Delsarte–Yudin bounds for 144 particles on the sphere S¹⁷ with the Riesz repulsion 1/r²

N = 144 classical particles lie on the unit sphere in ℝ¹⁸, and r is the chord between two. The energy E sums 1/r² over all 10296 pairs, and E₀ is its minimum.

Bounds are rounded outwards (lower ones down, upper ones up). Gaps come from the printed bounds, and shares of the gap are rounded so that they add up.

With t = x·y = 1 − r²/2, a pair has f(t) = 1/(2 − 2t). The zonal polynomials of S¹⁷ are P₁ = t, P₂ = (18t² − 1)/17, P₃ = (20t³ − 3t)/17, P₄ = (440t⁴ − 120t² + 3)/323, … By the addition theorem, each structure factor S_k = 1 + (1/72) Σ_pairs P_k(t) is a sum of squares. For h = Σ c_k P_k,
E = 10368 c₀ − 72 h(1) + Σ_pairs (f − h) + 72 Σ_(k≥1) c_k S_k,
so E₀ ≥ 10368 c₀ − 72 h(1) if h ≤ f and c₁, c₂, … ≥ 0.

Where should h touch f? The uniform moments are ⟨t^j⟩ = 0, 1/18, 0, 1/120, … If S₁ to S_m vanished, a particle's 143 partners would have Σ t^j = 144⟨t^j⟩ − 1 = −1, 7, −1, 1/5, … up to j = m. Rule m, the Gauss or Radau quadrature for these sums, puts w partners at each root t of a polynomial. As f's derivatives are nonnegative, its Hermite interpolant there is an h ≤ f. Each has c_k ≥ 0, and proves E₀ ≥ 72 Σ w f. The last column is the rule's own 1 + Σ w P_(m+1)(t), which no real configuration can make negative. All entries are calculated from the unrounded t and w.
m | polynomial | t (w) | f(t) | lower bound | S_(m+1)
1 | 143t + 1 | −0.007 (143) | 0.4965 | 5112 | −7.4
2 | (t + 1)(71t − 3) | −1 (6.76), 0.042 (136.24) | 0.2500, 0.5221 | 5242 | −6.8
3 | 125t² + 17t − 6 | −0.297 (52.49), 0.161 (90.51) | 0.3854, 0.5962 | 5342.02 | 0.37
At m = 4 the rule needs w = −0.43 at t = −1. Rule 3 has S₅ = 1.5, S₆ = 1.2, S₇ = 0.83, S₈ = 0.93, S₉ = 1.1, and nothing negative up to k = 16, so by duality those degrees add nothing.

For an explicit h of degree 3, round the nodes to −0.3, −0.3, 0.15, 0.15 (doubled where h is tangent). Calculated unrounded and shown to 6 decimals, f's divided differences are
order 0: 0.384615, 0.384615, 0.588235, 0.588235
order 1: 0.295858, 0.452489, 0.692042
order 2: 0.348068, 0.53234
order 3: 0.409492
h = 0.384615 + 0.295858(t + 0.3) + 0.348068(t + 0.3)² + 0.409492(t + 0.3)²(t − 0.15)
= 0.499171 + 0.504699t + 0.53234t² + 0.409492t³
= 0.528745 + 0.566123 P₁ + 0.502765 P₂ + 0.348068 P₃.
Here f − h = (t + 0.3)²(t − 0.15)² f⁽⁴⁾(ξ)/24 ≥ 0, h(1) = 1.945701 and E₀ ≥ 5341.9.

The best of 147 numerical descents has, numerically, 144 inequivalent sites, with t from −0.508 to 0.323. Its verified energy gives 5342.02 ≤ E₀ ≤ 5347.28. Random positions average 5491.2, so the correlation energy (the amount that the upper bound saves) is 143.9. Relative to the correlation energy, the gap is 164% at degree 1, 73% at 2 and 3.7% at 3.

Of the remaining gap of 5.26, Σ (f − h) supplies 95.3% (all shares are uncertified, and from unrounded values). Here the trial's pairs are assigned to the relaxed optimum's nearest shell in t:
r | partners, relaxed | partners, trial | share of gap
1.295 | 90.5 | 91.06 | 57.7%
1.611 | 52.5 | 51.94 | 37.6%
The S_k supply 4.7%. Forbidding P_k at degree 3 adds the last column to the relative gap. A 0 means zero within the solvers' tolerance.
k | c_k | relaxed S_k | trial S_k | share of gap | loss
1 | 0.568 | 0 | 2.7×10⁻⁸ | under 0.1% | 1200%
2 | 0.507 | 0 | 0.00032 | 0.2% | 160%
3 | 0.359 | 0 | 0.0091 | 4.5% | 69%

No slack term can exceed the gap, so a ground state has every r ≥ 0.37 (by interval bounds on the last f − h; the trial's least is 1.164) and S₁ ≤ 5.26/(72c₁) ≤ 0.13, or |Σx| ≤ 4.4.